Two electrons in a plane and a fixed charge of −2 in a trap: a moment bootstrap for the energy, and which identities to add

Electrons 1 and 2 move in the xy plane around a fixed centre of charge −2. Their distances from it are a and b, and from each other u, and ∇ acts on the coordinates of both. A harmonic trap of frequency 2.5 pulls both towards the centre. E is the ground-state energy. In atomic units
  H = −∇²/2 + V, with V = 2/a + 2/b + 1/u + 25a²/8 + 25b²/8.
A large variational calculation gives E ≈ 14.00876 (computed). The task is to prove a lower bound without a basis set.

Use Hylleraas's coordinates s = a + b, t = a − b and u. Let p = ab, and let c = (a² + b² − u²)/(2ab) be the cosine of the angle at the centre. So V = 1/u + 2s/p + 25s²/16 + 25t²/16, and the configurations are |t| ≤ u ≤ s. The lowest state is unique and has no nodes, so it is a function of s, t and u that is even in t. With Δ = ∇²,
  |∇s|² = 2, |∇t|² = 2, |∇u|² = 2, ∇s·∇t = 0, ∇s·∇u = s(1 − c)/u, ∇t·∇u = t(1 + c)/u, Δs = s/p, Δt = −t/p, Δu = 2/u.

Let ψ be the lowest state, ⟨X⟩ the mean of X with weight |ψ|², and g = ∇ ln ψ. For any function f, ⟨f(H − E)⟩ = 0, which after integrating by parts reads
  ⟨f|g|²/2 + f(V − E) − Δf/4⟩ = 0.
For any vector field Y, integrating by parts gives
  ⟨Y·g + div Y/2⟩ = 0,
where div(h∇v) = ∇h·∇v + hΔv. Here Y and ∇f must stay bounded near the charges, have no jumps, and grow at most like a power, so that no boundary term is left. The bootstrap keeps a few of these identities, forgets that they come from a wave function, and allows any probability distribution of the configuration and of g that satisfies them. The bound is the lowest energy of any allowed distribution. An identity that this distribution already satisfies can't improve it alone. One that it violates may not either, if other distributions tie with it. To prove a bound, add the identities with multipliers, so that f and Y become sums, and κ multiplies the virial theorem, ⟨|g|²/2 − V′/2⟩ = 0, where V′ is the derivative of V with respect to a dilation, which multiplies each term by its degree in length. Completing the square in g gives
  ⟨f(V − E) − κV′/2 − Δf/4 + div Y/2 − |Y|²/(2(f + κ))⟩ ≤ 0, provided that f ≥ 0 and f + κ ≥ 0.
So if the function in these brackets is nowhere negative with E₀ in place of E, then (E − E₀)⟨f⟩ ≥ 0, and E ≥ E₀. “Proved” means that this was verified rigorously for all configurations by Bernstein subdivision. Proved bounds are rounded down, and the gaps and their percentages come from the bounds and E as printed. Limits are for ε → 0⁺, and a vanishing probability can still add to a mean that is large there. The distributions are rounded, so they meet even the kept identities only to within about 3% of their terms.

Each round scans a list of 25 simple identities for single additions, taking each f with its matching Y. It also looks for groups, by adding all the identities up to some degree and, if they gain, dropping the least useful in turn. It sets aside additions that gain too little, are numerically doubtful, or would bring more than 8 new identities or 20 in all. Of the rest it keeps the one with the largest estimate of ln(old gap/new gap)/(n + 1), even if another has a better bound. Here n is the number of identities added, and the gap is to the computed E. Any other additions shown are picked afterwards, and only if their bounds are worse and don't nearly tie. The tests on the distributions also come afterwards, and play no part in the choice.

Start with (1) and (2):
  (1) f = 1: ⟨|g|²⟩/2 + ⟨1/u⟩ + 2⟨s/p⟩ + 25⟨s²⟩/16 + 25⟨t²⟩/16 − E = 0.
  (2) Y = ∇s: ⟨∇s·g⟩ + ⟨s/p⟩/2 = 0.
With f = 1 and Y = 0.7∇s, E ≥ 9.9 is proved, which leaves a gap of 4.1 to the computed E.
The allowed distribution with the lowest energy is about this one (computed), which no wave function has:
  probability 1 at s = 1.5, t = 0, u = 1.5 (in line on opposite sides of the centre), with g = −0.7∇s

Round 1. Some of the candidate identities, tested on this distribution with E = 9.9:
  (3) Y = u∇s: ⟨u∇s·g⟩ + ⟨s(1 − c)/u⟩/2 + ⟨su/p⟩/2 = 0.
    Here the left side is −2.10 + 1.00 + 2.00 ≈ 0.90.
  (4) Y = t∇t: ⟨t∇t·g⟩ + 1 − ⟨t²/p⟩/2 = 0.
    Here the left side is 0 + 1.00 + 0 ≈ 1.00.
  (5) f = s: ⟨s|g|²⟩/2 + ⟨s/u⟩ − ⟨s/p⟩/4 + 2⟨s²/p⟩ + 25⟨s³⟩/16 + 25⟨st²⟩/16 − E⟨s⟩ = 0.
    Here the left side is 0.7 + 1.0 − 0.7 + 8.0 + 5.3 + 0 − 14.9 ≈ −0.6.
  (6) Y = s∇s: ⟨s∇s·g⟩ + 1 + ⟨s²/p⟩/2 = 0.
    Here the left side is −2.10 + 1.00 + 2.00 ≈ 0.90.
  (7) Y = ∇u: ⟨∇u·g⟩ + ⟨1/u⟩ = 0.
    Here the left side is −1.40 + 0.67 ≈ −0.73.
  (8) Y = u∇u: ⟨u∇u·g⟩ + 2 = 0.
    Here the left side is −2.10 + 2.00 ≈ −0.10.
  (9) Y = s∇u: ⟨s∇u·g⟩ + ⟨s(3 − c)/u⟩/2 = 0.
    Here the left side is −2.10 + 2.00 ≈ −0.10.
Adding identities to those kept so far would give (computed):
  (3): E ≥ 10.9
  (4), (5) and (6): E ≥ 13.3
  (7): E ≥ 10.2
  (8): no gain (meaning under about 1% of what is left to gain)
  (9): no gain
Keep (4), (5) and (6). Leaving one of them out would give, for example (computed):
  (4) and (6) alone: E ≥ 12.5
  (4) and (5) alone: E ≥ 11.4
With f = 1 + 0.2s and Y = (2.4s − 2.83)∇s + 2.1t∇t, E ≥ 13.3 is proved, which leaves a gap of 0.71.
The allowed distribution with the lowest energy is about this one (computed), which no wave function has:
  probability 0.67 at s = 1.95, t = 0.64, u = 1.95 (in line on opposite sides of the centre), with g = −1.33∇s − 0.967∇t
  probability 0.33 at s = 0.95, t = 0, u = 0.95 (in line on opposite sides of the centre), with g = 0.462∇s

Round 2. Some of the candidate identities, tested on this distribution with E = 13.3:
  (7) as above.
    Here the left side is −1.48 + 0.69 ≈ −0.79.
  (10) The virial theorem, from ⟨[H, G]⟩ = 0 for the generator G of dilations: ⟨|g|²⟩/2 + ⟨1/u⟩/2 + ⟨s/p⟩ − 25⟨s²⟩/16 − 25⟨t²⟩/16 = 0.
    Here the left side is 1.88 + 0.35 + 2.93 − 4.45 − 0.43 ≈ 0.28.
Adding identities to those kept so far would give (computed):
  (7): E ≥ 13.52
  (10): no gain
Keep (7). With f = 1 + 0.23s and Y = (2.4s − 2.46)∇s + 2.34t∇t − 0.5∇u, E ≥ 13.51 is proved, which leaves a gap of 0.50.
The allowed distribution with the lowest energy is about this one (computed), which no wave function has:
  probability 0.69 at s = 1.95, t = 0.64, u = 1.37 (82° apart as seen from the centre), with g = −1.53∇s − 1.03∇t + 0.35∇u
  probability 0.31 at s = 0.95, t = 0, u = 0.95 (in line on opposite sides of the centre), with g = 0.148∇s + 0.41∇u

Round 3. Some of the candidate identities, tested on this distribution with E = 13.51:
  (10) as above.
    Here the left side is 1.94 + 0.41 + 2.89 − 4.54 − 0.44 ≈ 0.26.
  (8) as above.
    Here the left side is −1.31 + 2.00 ≈ 0.69.
  (11) f = u: ⟨u|g|²⟩/2 − ⟨1/u⟩/2 + 1 + 2⟨su/p⟩ + 25⟨s²u⟩/16 + 25⟨t²u⟩/16 − E⟨u⟩ = 0.
    Here the left side is 2.6 − 0.4 + 1.0 + 6.8 + 6.0 + 0.6 − 16.7 ≈ −0.1.
  (9) as above.
    Here the left side is −2.00 + 2.03 ≈ 0.03.
  (12) Y = su∇s: ⟨su∇s·g⟩ + ⟨s²(1 − c)/u⟩/2 + ⟨u⟩ + ⟨s²u/p⟩/2 = 0.
    Here the left side is −4.53 + 1.12 + 1.24 + 2.71 ≈ 0.54.
  (13) f = s²: ⟨s²|g|²⟩/2 − 1 + ⟨s²/u⟩ − ⟨s²/p⟩/2 + 2⟨s³/p⟩ + 25⟨s⁴⟩/16 + 25⟨s²t²⟩/16 − E⟨s²⟩ = 0.
    Here the left side is 7.1 − 1.0 + 2.2 − 2.2 + 14.4 + 16.0 + 1.7 − 39.2 ≈ −1.0.
  (14) Y = s²∇s: ⟨s²∇s·g⟩ + 2⟨s⟩ + ⟨s³/p⟩/2 = 0.
    Here the left side is −6.59 + 3.28 + 3.60 ≈ 0.29.
Adding identities to those kept so far would give (computed):
  (10): E ≥ 13.52
  (8): E ≥ 13.56
  (8), (9), (10), (11), (12), (13) and (14): E ≥ 13.78
Keep (8), (9), (10), (11), (12), (13) and (14). Leaving one of them out would give, for example (computed):
  (8), (9), (10), (11), (12) and (13) alone: E ≥ 13.70
  (8), (9), (11), (12), (13) and (14) alone: E ≥ 13.76
With f = 1 + 0.7s + 0.38u, Y = (−3.113 + 1.7s + 0.8s² + 0.5su)∇s + 4.81t∇t + (−0.83 − 0.5s + 0.3u)∇u and κ = 0.2, E ≥ 13.77 is proved, which leaves a gap of 0.24.
The allowed distribution with the lowest energy is about this one (computed), which no wave function has:
  probability 0.715 at s = 1.64, t = 0.6, u = 1.35 (105° apart as seen from the centre), with g = −1.03∇s − 1.01∇t + 0.435∇u
  probability 0.12 at s = 0.77, t = 0, u = 0.57 (96° apart as seen from the centre), with g = 0.568∇s + 0.534∇u
  probability 0.098 at s = 2.66, t = 0, u = 2.66 (in line on opposite sides of the centre), with g = −2.6∇s + 0.33∇u
  probability 0.067 at s = 2.43, t = 0, u = 0.62 (30° apart as seen from the centre), with g = −2.07∇s + 0.59∇u
  probability 0.029ε² at s = ε + ε², t = 0, u = ε² (both at the centre, in the same direction from the centre), with g = 2.59∇s + 0.69∇u

Round 4. Some of the candidate identities, tested on this distribution with E = 13.77:
  (15) f = t²: ⟨t²|g|²⟩/2 − 1 + ⟨t²/u⟩ + ⟨t²/p⟩/2 + 2⟨st²/p⟩ + 25⟨s²t²⟩/16 + 25⟨t⁴⟩/16 − E⟨t²⟩ = 0.
    Here the left side is 0.37 − 1.00 + 0.19 + 0.22 + 1.45 + 1.08 + 0.14 − 3.54 ≈ −1.09.
  (16) f = u²: ⟨u²|g|²⟩/2 − 2 + ⟨u⟩ + 2⟨su²/p⟩ + 25⟨s²u²⟩/16 + 25⟨t²u²⟩/16 − E⟨u²⟩ = 0.
    Here the left side is 5.6 − 2.0 + 1.3 + 9.9 + 13.4 + 0.7 − 28.4 ≈ 0.5.
  (17) Y = u²∇s: ⟨u²∇s·g⟩ + ⟨s(1 − c)⟩ + ⟨su²/p⟩/2 = 0.
    Here the left side is −4.99 + 2.12 + 2.48 ≈ −0.39.
  (18) Y = t²∇u: ⟨t²∇u·g⟩ + ⟨t²(2 + c)/u⟩ = 0.
    Here the left side is −0.266 + 0.333 ≈ 0.067.
  (19) Y = s²∇u: ⟨s²∇u·g⟩ + ⟨s²(2 − c)/u⟩ = 0.
    Here the left side is −4.95 + 4.98 ≈ 0.03.
  (20) Y = st∇t: ⟨st∇t·g⟩ + ⟨s⟩ − ⟨st²/p⟩/2 = 0.
    Here the left side is −1.32 + 1.69 − 0.36 ≈ 0.01.
Adding identities to those kept so far would give (computed):
  (16) and (17): E ≥ 13.801
  (18): E ≥ 13.788
  (19): E ≥ 13.792
  (15) and (20): E ≥ 13.831
Keep (15) and (20). Leaving one of them out would give, for example (computed):
  (15) alone: E ≥ 13.805
  (20) alone: E ≥ 13.795
With f = 1 + 4s + 1.4u + 0.52s² − 0.5t², Y = (−4.86 − 5.6s + 8s² + 2.3su)∇s + (13.2t + 4st)∇t + (−1 − 3.8s + 1.4u)∇u and κ = 1.5, E ≥ 13.825 is proved, which leaves a gap of 0.18.
One more round was tried, but did not end in a better proved bound.

With 15 identities, the gap is 4.5% of the first one.